Three lower bounds compared for a linear-plus-quadratic potential in two dimensions

(a) A particle in two dimensions has H = −∇² + V with V = r²/10 + r (ħ²/2m = 1). E₀ is its lowest energy with angular momentum ℓ = 2. Bound E₀ by a solvable potential, by a factorization and by Temple's inequality.
(b) As in (a), with V = r²/10 + 2r.

Bounds are rounded outwards (lower ones down, upper ones up), and energy variances are rounded up. Gaps, percentages and ratios of misses come from the rounded numbers as printed.

(a) Writing ψ = r²e^(2iθ)f(r) makes f a radial function in 6 dimensions, with ∇²f = f″ + 5f′/r and weight r⁵.

The Coulomb potential V₀ = −5/r has levels eₙ = −25/(2n + 5)². Since
  r(V − V₀ − 39/8) = r³/10 + r² − 39r/8 + 5 = (r − 2)²(r/10 + 2/5) + (r − 147/80)² + 151/6400 ≥ 0
min–max gives E₀ ≥ −1 + 39/8 = 31/8.

For real W(r), integrating ‖f′ + Wf‖² by parts gives H = A†A + U, with A = d/dr + W and U = V + div W − W², where div W = W′ + 5W/r (it is enough to treat f that vanish near r = 0). As A†A ≥ 0, E₀ ≥ inf U, and a number lies under U if the difference can be written with no negative term. With W = br + a, U = (1/10 − b²)r² + (1 − 2ab)r + 6b − a² + 5a/r, and inf U is largest near a = 0.555 and b = 0.316. For W = 3r/10 + 3/5,
  div W = 9/5 + 3/r and W² = 9r²/100 + 9r/25 + 9/25
  U = r²/100 + 16r/25 + 36/25 + 3/r
  r(U − 17/4) = r³/100 + 16r²/25 − 281r/100 + 3 = (r − 2)²(r/100 + 15/32) + (169/800)(r − 30/13)² ≥ 0
so E₀ ≥ 17/4 = 4.25.

Let E₁ be the next level in this sector. The Coulomb potential V₀ = −10/r has levels eₙ = −100/(2n + 5)². Since
  r(V − V₀ − 71/10) = r³/10 + r² − 71r/10 + 10 = (1/10)r(r − 3)² + (8/5)(r − 5/2)² ≥ 0
min–max gives E₁ ≥ −100/49 + 71/10 = 2479/490 > 101/20. If E₁ ≥ ρ, then (H − E₀)(H − ρ) ≥ 0, so a state of mean energy η < ρ and variance σ² gives Temple's bounds η − σ²/(ρ − η) ≤ E₀ ≤ η.

For f = φ = r^(3/2) e^(−2r), (H + 4)f = (r²/10 + r + 16/r − 33/(4r²))φ. Averaging over the normalized φ², ⟨rⁿ⁺¹⟩/⟨rⁿ⟩ = (n + 9)/4, so ⟨1/r⁴⟩ = 16/105, ⟨1/r³⟩ = 4/21, ⟨1/r²⟩ = 2/7, ⟨1/r⟩ = 1/2, ⟨r⟩ = 9/4, ⟨r²⟩ = 45/8, ⟨r³⟩ = 495/32 and ⟨r⁴⟩ = 1485/32. Then
  (f, (H + 4)f) = ⟨r²/10 + r + 16/r − 33/(4r²)⟩ = 9/16 + 9/4 + 8 − 33/14 = 947/112
  ‖(H + 4)f‖² = ⟨r⁴/100 + r³/5 + r² + 16r/5 + 607/20 − 33/(2r) + 256/r² − 264/r³ + 1089/(16r⁴)⟩ = 297/640 + 99/32 + 45/8 + 36/5 + 607/20 − 33/4 + 512/7 − 352/7 + 363/35 = 321267/4480
so η = −4 + 947/112 = 499/112 and σ² = 321267/4480 − (947/112)² < 0.219. Thus E₀ ≥ 499/112 − 0.219/(101/20 − 499/112) > 4.087.

So 4.250 ≤ E₀ ≤ 4.456, a gap of 4.6% of the height above the bottom of the well. Numerically (uncertified) E₀ ≈ 4.4324. On the same scale the lower bounds 3.875, 4.250 and 4.087 miss it by 13%, 4.1% and 7.8%, and the upper by 0.53%. Here the factorization comes 0.3454/0.1824 ≈ 1.9 times closer than Temple's inequality.

(b) The Coulomb potential V₀ = −15/(2r) has levels eₙ = −225/(4(2n + 5)²). Since
  r(V − V₀ − 202/25) = r³/10 + 2r² − 202r/25 + 15/2 = (r − 2)²(r/10 + 4/25) + (56/25)(r − 7/4)² ≥ 0
min–max gives E₀ ≥ −9/4 + 202/25 = 583/100.

With W = br + a, U = (1/10 − b²)r² + (2 − 2ab)r + 6b − a² + 5a/r, and inf U is largest near a = 0.879 and b = 0.316. For W = 3r/10 + 9/10,
  div W = 9/5 + 9/(2r) and W² = 9r²/100 + 27r/50 + 81/100
  U = r²/100 + 73r/50 + 99/100 + 9/(2r)
  r(U − 49/8) = r³/100 + 73r²/50 − 1027r/200 + 9/2 = (1/100)r(r − 2)² + (3/2)(r − 69/40)² + 117/3200 ≥ 0
so E₀ ≥ 49/8 > 6.12.

The Coulomb potential V₀ = −10/r has levels eₙ = −100/(2n + 5)². Since
  r(V − V₀ − 28/3) = r³/10 + 2r² − 28r/3 + 10 = (r − 2)²(r/10 + 71/30) + (1/30)(r − 4)² ≥ 0
min–max gives E₁ ≥ −100/49 + 28/3 = 1072/147 > 29/4.

For f = φ = r e^(−2r), (H + 4)f = (r²/10 + 2r + 14/r − 5/r²)φ. Averaging over the normalized φ², ⟨rⁿ⁺¹⟩/⟨rⁿ⟩ = (n + 8)/4, so ⟨1/r⁴⟩ = 32/105, ⟨1/r³⟩ = 32/105, ⟨1/r²⟩ = 8/21, ⟨1/r⟩ = 4/7, ⟨r⟩ = 2, ⟨r²⟩ = 9/2, ⟨r³⟩ = 45/4 and ⟨r⁴⟩ = 495/16. Then
  (f, (H + 4)f) = ⟨r²/10 + 2r + 14/r − 5/r²⟩ = 9/20 + 4 + 8 − 40/21 = 4429/420
  ‖(H + 4)f‖² = ⟨r⁴/100 + 2r³/5 + 4r² + 14r/5 + 55 − 20/r + 196/r² − 140/r³ + 25/r⁴⟩ = 99/320 + 9/2 + 18 + 28/5 + 55 − 80/7 + 224/3 − 128/3 + 160/21 = 749951/6720
so η = −4 + 4429/420 = 2749/420 and σ² = 749951/6720 − (4429/420)² < 0.398. Thus E₀ ≥ 2749/420 − 0.398/(29/4 − 2749/420) > 5.98.

So 6.12 ≤ E₀ ≤ 6.55, a gap of 6.6% of the height above the bottom of the well. Numerically (uncertified) E₀ ≈ 6.479. On the same scale the lower bounds 5.83, 6.12 and 5.98 miss it by 10%, 5.5% and 7.7%, and the upper by 1.1%. Here the factorization comes 0.499/0.359 ≈ 1.4 times closer than Temple's inequality.